Which orbitals need the T2′ condition

Example 1: the As⁻ ion (triplet), in aug-cc-pVDZ

The As⁻ ion. We keep 6 electrons in 22 localized ROHF/aug-cc-pVDZ orbitals of the triplet, and freeze 28 core electrons. Filled in Hartree–Fock: 1 = s(As), 2 = px(As). Half filled: 3 = py(As), 4 = pz(As). Outer (empty, and beyond the valence shells): 5–22 = s, s′, px, py, pz, px′, py′, pz′, dxy, dyz, dz², dxz, dx²−y², dxy′, dyz′, dz²′, dxz′, dx²−y²′ on As.

H is the Hamiltonian in these orbitals, defined by its integrals rounded to doubles, and E₀ is its lowest triplet energy, in this finite basis and not the continuum. Energies are in millihartree, measured from the Hartree–Fock energy, rounded to −2234.15377 hartree. Hartree–Fock means the solution that our iterations reach, which need not be the lowest. Bounds are proved, rounding errors included, and other numbers are only computed. The bounds are rounded outwards, and the windows between them come from the printed numbers, as do percentages. A solve can stop short of its optimum, usually by under 0.1 millihartree, so two solves of the same program can differ slightly.

A lower bound L comes from a semidefinite program that writes H − L as a sum of squares, plus terms that vanish at this electron number and spin. The P, Q and G conditions supply the squares O†O in which O is a sum of terms a_p a_q (P), of terms a†_p a†_q (Q), or of terms a†_p a_q and a constant (G). The T2′ condition supplies (C + u)†(C + u) + (C + v)(C + v)†, whose three-body parts cancel. Here C is a sum of cubic terms a†_p a_q a_r, and u and v are sums of single annihilators. We take the state with S_z = S, and use the terms of T2′ that change S_z by ½. The dual program minimizes the energy over one- and two-electron density matrices that give the vanishing terms a zero mean and no allowed square a negative one. No real state need have these relaxed density matrices. A square's mean is a quadratic form in its coefficients, so each condition says that this form's matrix has no negative eigenvalue. To write it, we normal-order the terms with respect to Hartree–Fock, and count distinct products of spin-orbital operators as orthonormal.

An upper bound comes from a trial state, for which we try two or more choices of orbitals and starting point, suggested by a rough solve with T2′, and keep the most promising. Apart from the bound, we compute the state's second-order perturbation correction, from a random sample of its terms if there are too many to sum.

A selected-CI trial state of about 140,000 determinants in natural orbitals gives E₀ ≤ −102.9, and second-order perturbation theory would lower its energy by less than 0.01. P, Q and G give E₀ ≥ −129.9, so the window between the bounds is 27.0 wide.

The whole T2′ matrix has rows for 22³ = 10648 index triples pqr. It gives E₀ ≥ −104.9, a window of 2.0. To see which orbitals it needs, we now allow only the triples with at least one index in a set A, and let u and v range over all orbitals. Each round tries adding each group of orbitals to A, and keeps the change that gains most per new triple. Where two tries are the same up to symmetry, we may solve just one. We stop once we have 94% of the whole matrix's gain or 70% of its triples, or when only one group is left. A group's change in occupation is the sum of |occupation − Hartree–Fock occupation| over its orbitals.
group | orbitals | change in occupation in the trial state | in the relaxed density matrices of P, Q and G
s(As) | 1 | 0.050 | 0.063
px(As) | 2 | 0.088 | 0.721
py(As) | 3 | 0.014 | 0.275
pz(As) | 4 | 0.014 | 0.275
outer s(As) | 5, 6 | 0.014 | 0.016
outer p(As) | 7–12 | 0.070 | 0.109
outer d(As) | 13–22 | 0.084 | 0.110

Before trying a change, we find the lowest and the fifth-lowest eigenvalue of the enlarged T2′ matrix at the present relaxed density matrices, in thousandths. A negative eigenvalue is a violation, and any above −0.05 is shown as 0.

Round 1, with A empty.
change | new triples | lowest eigenvalue | fifth
s(As) | 1387 | −10.1 | −7.0
px(As) | 1387 | −5.4 | −2.4
py(As) | 1387 | −6.0 | −2.5
pz(As) | 1387 | −6.0 | −2.5
outer s(As) | 2648 | −0.5 | −0.3
outer p(As) | 6552 | −6.7 | −3.1
outer d(As) | 8920 | −18.1 | −5.3
Gains (here and below, from the unrounded bounds), largest first: outer d(As) 9.5, outer p(As) 3.4, s(As) 1.8, py(As) 1.2, pz(As) 1.2, px(As) 1.0, outer s(As) 0.14.
We add s(As), which allows 22³ − 21³ = 1387 triples and gives E₀ ≥ −128.1, a window of 25.2.

Round 2, with A = {1}.
change | new triples | lowest eigenvalue | fifth
px(As) | 1261 | −13.1 | −5.1
py(As) | 1261 | −13.7 | −5.0
pz(As) | 1261 | −13.7 | −5.0
outer s(As) | 2402 | −2.8 | −1.5
outer p(As) | 5886 | −7.5 | −5.2
outer d(As) | 7930 | −29.3 | −8.5
Gains, largest first: outer d(As) 17.3, outer p(As) 9.0, py(As) 5.9, pz(As) 5.9, px(As) 5.8, outer s(As) 1.7.
We add py(As), which allows 22³ − 20³ = 2648 triples and gives E₀ ≥ −122.1, a window of 19.2.

Round 3, with A = {1, 3}.
change | new triples | lowest eigenvalue | fifth
px(As) | 1141 | −12.1 | −4.9
pz(As) | 1141 | −12.4 | −5.2
outer s(As) | 2168 | −2.5 | −1.3
outer p(As) | 5256 | −7.3 | −4.5
outer d(As) | 7000 | −16.5 | −5.6
Gains, largest first: outer d(As) 13.3, pz(As) 8.7, px(As) 8.7, outer p(As) 7.6, outer s(As) 1.8.
We add pz(As), which allows 22³ − 19³ = 3789 triples and gives E₀ ≥ −113.4, a window of 10.5.

Round 4, with A = {1, 3, 4}.
change | new triples | lowest eigenvalue | fifth
px(As) | 1027 | −6.5 | −3.0
outer s(As) | 1946 | −1.9 | −1.0
outer p(As) | 4662 | −5.1 | −2.5
outer d(As) | 6130 | −5.6 | −3.1
Gains, largest first: px(As) 7.3, outer d(As) 6.6, outer p(As) 4.5, outer s(As) 1.4.
We add px(As), which allows 22³ − 18³ = 4816 triples and gives E₀ ≥ −106.1, a window of 3.2.

So 45% of the triples gain 23.8 of the possible 25.0, or 95%.

Example 2: the radical C₂H₄N (SMILES [CH2]C=N), in the valence orbitals of 6-31G

The definitions and methods carry over from above, with every symbol now referring to this example.

The radical C₂H₄N (SMILES [CH2]C=N, with its heavy atoms numbered from the left). Its nuclei are fixed at these points, in Å:
C1 0.195 −1.167 0
C2 −0.436 0.067 0
N 0.13 1.234 0
H4 1.271 −1.233 0
H5 −0.362 −2.087 0
H6 −1.523 0.09 0
H7 1.15 1.187 0
We keep 17 electrons in 16 localized ROHF/6-31G valence orbitals of the doublet, freeze 6 core electrons and leave out everything beyond the span of the intrinsic atomic orbitals (built on a minimal ANO-RCC basis). Filled in Hartree–Fock: 1 = σ(C1–C2), 2 = σ(C1–H4), 3 = σ(C1–H5), 4 = σ(C2–N), 5 = π(C2–N), 6 = σ(C2–H6), 7 = sp(N), 8 = σ(N–H7). Half filled: 9 = p(C1) − p(N). Empty: 10 = σ*(C1–C2), 11 = π*(C1–C2–N), 12 = σ*(C1–H4), 13 = σ*(C1–H5), 14 = σ*(C2–N), 15 = σ*(C2–H6), 16 = σ*(N–H7).

H is the Hamiltonian in these orbitals, defined by its integrals rounded to doubles, and E₀ is its lowest doublet energy, in this finite basis and not the continuum. Energies are in millihartree, measured from the Hartree–Fock energy, rounded to −132.38304 hartree.

A selected-CI trial state of about 1 million determinants in localized orbitals gives E₀ ≤ −197.8, and second-order perturbation theory would lower its energy by 0.05. P, Q and G give E₀ ≥ −261.6, so the window between the bounds is 63.8 wide.

The whole T2′ matrix has rows for 16³ = 4096 index triples pqr. It gives E₀ ≥ −199.5, a window of 1.7. To see which orbitals it needs, we now allow only the triples with at least two indices in a set A, and let u and v range over all orbitals. Each round tries adding each group of orbitals to A, and also loosening the rule so that a triple needs one index fewer in A, and keeps the change that gains most per new triple.
group | orbitals | change in occupation in the trial state | in the relaxed density matrices of P, Q and G
σ(C1–C2) | 1, 10 | 0.042 | 0.063
σ(C1–H4) | 2, 12 | 0.044 | 0.061
σ(C1–H5) | 3, 13 | 0.044 | 0.061
σ(C2–N) | 4, 14 | 0.044 | 0.059
π(C2–N) | 5 | 0.103 | 0.116
σ(C2–H6) | 6, 15 | 0.046 | 0.064
sp(N) | 7 | 0.008 | 0.037
σ(N–H7) | 8, 16 | 0.050 | 0.064
mixed(9) | 9 | 0.013 | 0.030
π(C1–C2–N) | 11 | 0.094 | 0.121

We also find the excess pair energy: how much lower the relaxed density matrices put the mean of H's double excitations ij → ab, from occupied to empty orbitals, than the trial state does. It counts the excitations whose four indices would contain an allowed triple for the first time. We leave it out where it is negligible for every change, and altogether if the relaxed one-electron density matrix, with either none or all of the triples, is far from the trial state's.

Round 1, with A empty.
change | new triples | lowest eigenvalue | fifth | excess pair energy
σ(C1–C2) | 176 | −5.1 | −4.5 | 12.3
σ(C1–H4) | 176 | −6.1 | −5.1 | 5.8
σ(C1–H5) | 176 | −6.0 | −5.0 | 5.7
σ(C2–N) | 176 | −3.4 | −3.0 | 10.4
π(C2–N) | 46 | 0 | 0 | 0.7
σ(C2–H6) | 176 | −4.7 | −3.5 | 7.0
sp(N) | 46 | 0 | 0 | 2.4
σ(N–H7) | 176 | −4.8 | −4.1 | 5.3
mixed(9) | 46 | 0 | 0 | 0.5
π(C1–C2–N) | 46 | 0 | 0 | 2.7
Gains (here and below, from the unrounded bounds), largest first: σ(C1–H4) 2.0, σ(C1–H5) 2.0, σ(C2–H6) 1.6, σ(C1–C2) 1.5, σ(N–H7) 1.3, σ(C2–N) 1.1, π(C2–N) 0.00, sp(N) 0.00, mixed(9) 0.00, π(C1–C2–N) 0.00.
We add σ(C1–H4), which allows 2³ + 3·2²·14 = 176 triples and gives E₀ ≥ −259.6, a window of 61.8.

Round 2, with A = {2, 12}.
change | new triples | lowest eigenvalue | fifth | excess pair energy
σ(C1–C2) | 464 | −8.7 | −7.8 | 14.2
σ(C1–H5) | 464 | −10.5 | −8.0 | 8.5
σ(C2–N) | 464 | −4.9 | −4.3 | 11.5
π(C2–N) | 202 | −3.7 | −2.8 | 1.4
σ(C2–H6) | 464 | −9.4 | −5.7 | 8.4
sp(N) | 202 | −1.9 | −1.4 | 2.7
σ(N–H7) | 464 | −6.6 | −5.1 | 5.6
mixed(9) | 202 | −4.8 | −4.4 | 1.8
π(C1–C2–N) | 202 | −3.9 | −3.4 | 4.5
looser rule | 1176 | −14.1 | −10.9 | 7.1
Gains, largest first: looser rule 9.6, σ(C1–H5) 6.7, σ(C1–C2) 6.1, σ(C2–H6) 3.3, σ(C2–N) 2.4, σ(N–H7) 2.2, mixed(9) 1.5, π(C1–C2–N) 0.89, π(C2–N) 0.61, sp(N) 0.25.
We add σ(C1–H5), which allows 4³ + 3·4²·12 = 640 triples and gives E₀ ≥ −252.9, a window of 55.1.

Round 3, with A = {2, 3, 12, 13}.
change | new triples | lowest eigenvalue | fifth | excess pair energy
σ(C1–C2) | 656 | −6.7 | −6.4 | 10.4
σ(C2–N) | 656 | −5.2 | −5.0 | 12.1
π(C2–N) | 310 | −4.8 | −2.5 | 1.5
σ(C2–H6) | 656 | −11.5 | −6.0 | 8.6
sp(N) | 310 | −3.7 | −2.3 | 3.0
σ(N–H7) | 656 | −8.9 | −5.9 | 5.7
mixed(9) | 310 | −6.9 | −4.3 | 1.9
π(C1–C2–N) | 310 | −5.1 | −2.9 | 4.6
looser rule | 1728 | −12.4 | −10.0 | 4.7
Gains, largest first: looser rule 11.2, σ(C1–C2) 6.9, σ(C2–H6) 4.7, σ(C2–N) 3.7, mixed(9) 3.4, σ(N–H7) 2.9, π(C1–C2–N) 2.0, π(C2–N) 1.5, sp(N) 0.72.
We add mixed(9), which allows 5³ + 3·5²·11 = 950 triples and gives E₀ ≥ −249.5, a window of 51.7.

Round 4, with A = {2, 3, 9, 12, 13}.
change | new triples | lowest eigenvalue | fifth | excess pair energy
σ(C1–C2) | 716 | −9.7 | −6.8 | 10.1
σ(C2–N) | 716 | −6.9 | −6.0 | 12.0
π(C2–N) | 346 | −4.7 | −3.6 | 1.4
σ(C2–H6) | 716 | −12.7 | −7.8 | 8.4
sp(N) | 346 | −3.4 | −2.4 | 3.4
σ(N–H7) | 716 | −10.6 | −7.0 | 5.9
π(C1–C2–N) | 346 | −5.3 | −4.3 | 5.4
looser rule | 1815 | −13.5 | −10.9 | 5.9
Gains, largest first: looser rule 12.9, σ(C1–C2) 9.0, σ(C2–H6) 6.4, σ(C2–N) 5.5, σ(N–H7) 3.9, π(C1–C2–N) 2.6, π(C2–N) 2.0, sp(N) 0.99.
We add σ(C1–C2), which allows 7³ + 3·7²·9 = 1666 triples and gives E₀ ≥ −240.4, a window of 42.6.

Round 5, with A = {1–3, 9, 10, 12, 13}.
change | new triples | lowest eigenvalue | fifth | excess pair energy
σ(C2–N) | 764 | −8.4 | −7.9 | 12.7
π(C2–N) | 382 | −5.8 | −4.5 | 2.5
σ(C2–H6) | 764 | −12.3 | −8.2 | 9.1
sp(N) | 382 | −4.5 | −3.4 | 4.4
σ(N–H7) | 764 | −10.6 | −7.7 | 6.7
π(C1–C2–N) | 382 | −7.5 | −4.4 | 5.3
looser rule | 1701 | −13.4 | −10.5 | 8.0
Gains, largest first: looser rule 17.0, σ(C2–H6) 10.4, σ(C2–N) 10.3, σ(N–H7) 6.1, π(C1–C2–N) 4.6, π(C2–N) 4.0, sp(N) 2.7.
We add σ(C2–H6), which allows 9³ + 3·9²·7 = 2430 triples and gives E₀ ≥ −230.1, a window of 32.3.

Round 6, with A = {1–3, 6, 9, 10, 12, 13, 15}.
change | new triples | lowest eigenvalue | fifth | excess pair energy
σ(C2–N) | 716 | −7.8 | −6.4 | 10.1
π(C2–N) | 370 | −5.9 | −4.3 | 3.2
sp(N) | 370 | −4.5 | −3.7 | 4.9
σ(N–H7) | 716 | −10.1 | −7.3 | 7.5
π(C1–C2–N) | 370 | −8.1 | −4.0 | 5.1
looser rule | 1323 | −11.9 | −8.3 | 6.4
Gains, largest first: looser rule 15.6, σ(C2–N) 10.9, σ(N–H7) 8.3, π(C1–C2–N) 6.5, π(C2–N) 5.9, sp(N) 3.9.
We add π(C1–C2–N), which allows 10³ + 3·10²·6 = 2800 triples and gives E₀ ≥ −223.6, a window of 25.8.

Round 7, with A = {1–3, 6, 9–13, 15}.
change | new triples | lowest eigenvalue | fifth | excess pair energy
σ(C2–N) | 656 | −7.7 | −6.1 | 9.1
π(C2–N) | 346 | −7.2 | −5.9 | 4.2
sp(N) | 346 | −4.4 | −3.6 | 4.2
σ(N–H7) | 656 | −9.7 | −7.7 | 6.2
looser rule | 1080 | −9.4 | −7.7 | 6.3
Gains, largest first: looser rule 14.0, σ(C2–N) 11.8, σ(N–H7) 9.4, π(C2–N) 6.6, sp(N) 3.7.
We add π(C2–N), which allows 11³ + 3·11²·5 = 3146 triples and gives E₀ ≥ −216.9, a window of 19.1.

So 77% of the triples gain 44.7 of the possible 62.1, or 72%.

Example 3: the vinoxy radical, in the valence orbitals of 6-31G

The definitions and methods carry over from above, with every symbol now referring to this example.

The vinoxy radical (C₂H₃O, SMILES [CH2]C=O, with its heavy atoms numbered from the left). Its nuclei are fixed at these points, in Å:
C1 0.169 −1.163 0
C2 −0.394 0.13 0
O 0.257 1.169 0
H4 1.24 −1.277 0
H5 −0.449 −2.043 0
H6 −1.498 0.169 0
We keep 17 electrons in 15 localized ROHF/6-31G valence orbitals of the doublet, freeze 6 core electrons and leave out everything beyond the span of the intrinsic atomic orbitals (built on a minimal ANO-RCC basis). Filled in Hartree–Fock: 1 = σ(C1–C2), 2 = σ(C1–H4), 3 = σ(C1–H5), 4 = σ(C2–O), 5 = πz(C2–O), 6 = σ(C2–H6), 7 = sp(O), 8 = p(O). Half filled: 9 = pz(C1) − pz(O). Empty: 10 = σ*(C1–C2), 11 = πz*(C1–C2–O), 12 = σ*(C1–H4), 13 = σ*(C1–H5), 14 = σ*(C2–O), 15 = σ*(C2–H6).

H is the Hamiltonian in these orbitals, defined by its integrals rounded to doubles, and E₀ is its lowest doublet energy, in this finite basis and not the continuum. Energies are in millihartree, measured from the Hartree–Fock energy, rounded to −152.21687 hartree.

A selected-CI trial state of about 1 million determinants in localized orbitals gives E₀ ≤ −176.4, and second-order perturbation theory would lower its energy by less than 0.01. P, Q and G give E₀ ≥ −231.9, so the window between the bounds is 55.5 wide.

The whole T2′ matrix has rows for 15³ = 3375 index triples pqr. It gives E₀ ≥ −177.9, a window of 1.5. To see which orbitals it needs, we now allow only the triples with at least one index in a set A, and let u and v range over all orbitals. Each round tries adding each group of orbitals to A, and keeps the change that gains most per new triple.
group | orbitals | change in occupation in the trial state | in the relaxed density matrices of P, Q and G
σ(C1–C2) | 1, 10 | 0.045 | 0.068
σ(C1–H4) | 2, 12 | 0.044 | 0.061
σ(C1–H5) | 3, 13 | 0.044 | 0.061
σ(C2–O) | 4, 14 | 0.044 | 0.056
πz(C2–O) | 5 | 0.096 | 0.108
σ(C2–H6) | 6, 15 | 0.049 | 0.070
sp(O) | 7 | 0.005 | 0.008
p(O) | 8 | 0.008 | 0.052
mixed(9) | 9 | 0.016 | 0.045
πz(C1–C2–O) | 11 | 0.084 | 0.123

We also find the excess pair energy: how much lower the relaxed density matrices put the mean of H's double excitations ij → ab, from occupied to empty orbitals, than the trial state does. It counts the excitations whose four indices would contain an allowed triple for the first time. We leave it out where it is negligible for every change, and altogether if the relaxed one-electron density matrix, with either none or all of the triples, is far from the trial state's.

Round 1, with A empty.
change | new triples | lowest eigenvalue | fifth | excess pair energy
σ(C1–C2) | 1178 | −19.9 | −14.1 | 24.0
σ(C1–H4) | 1178 | −17.3 | −15.0 | 12.7
σ(C1–H5) | 1178 | −16.4 | −14.7 | 12.5
σ(C2–O) | 1178 | −13.9 | −10.0 | 15.8
πz(C2–O) | 631 | −7.4 | −6.1 | 7.1
σ(C2–H6) | 1178 | −18.9 | −14.0 | 16.7
sp(O) | 631 | −2.3 | −1.8 | 2.5
p(O) | 631 | −5.1 | −3.9 | 6.2
mixed(9) | 631 | −13.0 | −7.8 | 5.9
πz(C1–C2–O) | 631 | −12.4 | −6.5 | 14.1
Gains (here and below, from the unrounded bounds), largest first: σ(C1–C2) 18.7, σ(C2–O) 14.5, σ(C2–H6) 13.4, σ(C1–H4) 11.5, σ(C1–H5) 11.5, mixed(9) 5.1, πz(C1–C2–O) 4.8, πz(C2–O) 3.9, p(O) 1.7, sp(O) 1.1.
We add σ(C1–C2), which allows 15³ − 13³ = 1178 triples and gives E₀ ≥ −213.2, a window of 36.8.

Round 2, with A = {1, 10}.
change | new triples | lowest eigenvalue | fifth | excess pair energy
σ(C1–H4) | 866 | −12.8 | −8.9 | 4.4
σ(C1–H5) | 866 | −12.4 | −8.8 | 4.5
σ(C2–O) | 866 | −11.8 | −6.7 | 7.9
πz(C2–O) | 469 | −7.2 | −5.5 | 3.7
σ(C2–H6) | 866 | −14.9 | −9.6 | 8.8
sp(O) | 469 | −1.9 | −1.6 | 1.6
p(O) | 469 | −4.2 | −2.9 | 3.5
mixed(9) | 469 | −10.2 | −6.6 | 2.6
πz(C1–C2–O) | 469 | −10.0 | −6.7 | 7.5
Gains, largest first: σ(C2–O) 12.6, σ(C2–H6) 11.8, πz(C1–C2–O) 8.8, σ(C1–H4) 8.8, σ(C1–H5) 8.8, πz(C2–O) 6.7, mixed(9) 6.6, p(O) 3.8, sp(O) 2.2.
We add πz(C1–C2–O), which allows 15³ − 12³ = 1647 triples and gives E₀ ≥ −204.4, a window of 28.0.

Round 3, with A = {1, 10, 11}.
change | new triples | lowest eigenvalue | fifth | excess pair energy
σ(C1–H4) | 728 | −11.7 | −7.1 | 2.7
σ(C1–H5) | 728 | −11.3 | −7.1 | 2.9
σ(C2–O) | 728 | −10.2 | −5.2 | 5.6
πz(C2–O) | 397 | −7.3 | −4.8 | 0.3
σ(C2–H6) | 728 | −13.9 | −6.9 | 4.9
sp(O) | 397 | −1.7 | −1.4 | 0.9
p(O) | 397 | −4.1 | −3.1 | 1.9
mixed(9) | 397 | −8.3 | −6.0 | 0.1
Gains, largest first: σ(C2–O) 10.7, σ(C2–H6) 10.2, σ(C1–H5) 8.4, σ(C1–H4) 8.3, mixed(9) 6.1, πz(C2–O) 5.3, p(O) 3.8, sp(O) 2.1.
We add mixed(9), which allows 15³ − 11³ = 2044 triples and gives E₀ ≥ −198.3, a window of 21.9.

Round 4, with A = {1, 9–11}.
change | new triples | lowest eigenvalue | fifth | excess pair energy
σ(C1–H4) | 602 | −8.9 | −4.8 | 2.3
σ(C1–H5) | 602 | −8.7 | −4.8 | 2.4
σ(C2–O) | 602 | −8.5 | −4.6 | 5.1
πz(C2–O) | 331 | −4.9 | −3.5 | 0.2
σ(C2–H6) | 602 | −11.7 | −5.9 | 4.5
sp(O) | 331 | −1.4 | −1.1 | 0.8
p(O) | 331 | −3.5 | −2.6 | 1.8
Gains, largest first: σ(C2–O) 9.1, σ(C2–H6) 8.8, σ(C1–H4) 6.4, σ(C1–H5) 6.3, πz(C2–O) 3.9, p(O) 3.1, sp(O) 1.8.
We add σ(C2–O), which allows 15³ − 9³ = 2646 triples and gives E₀ ≥ −189.1, a window of 12.7.

So 78% of the triples gain 42.8 of the possible 54.0, or 79%.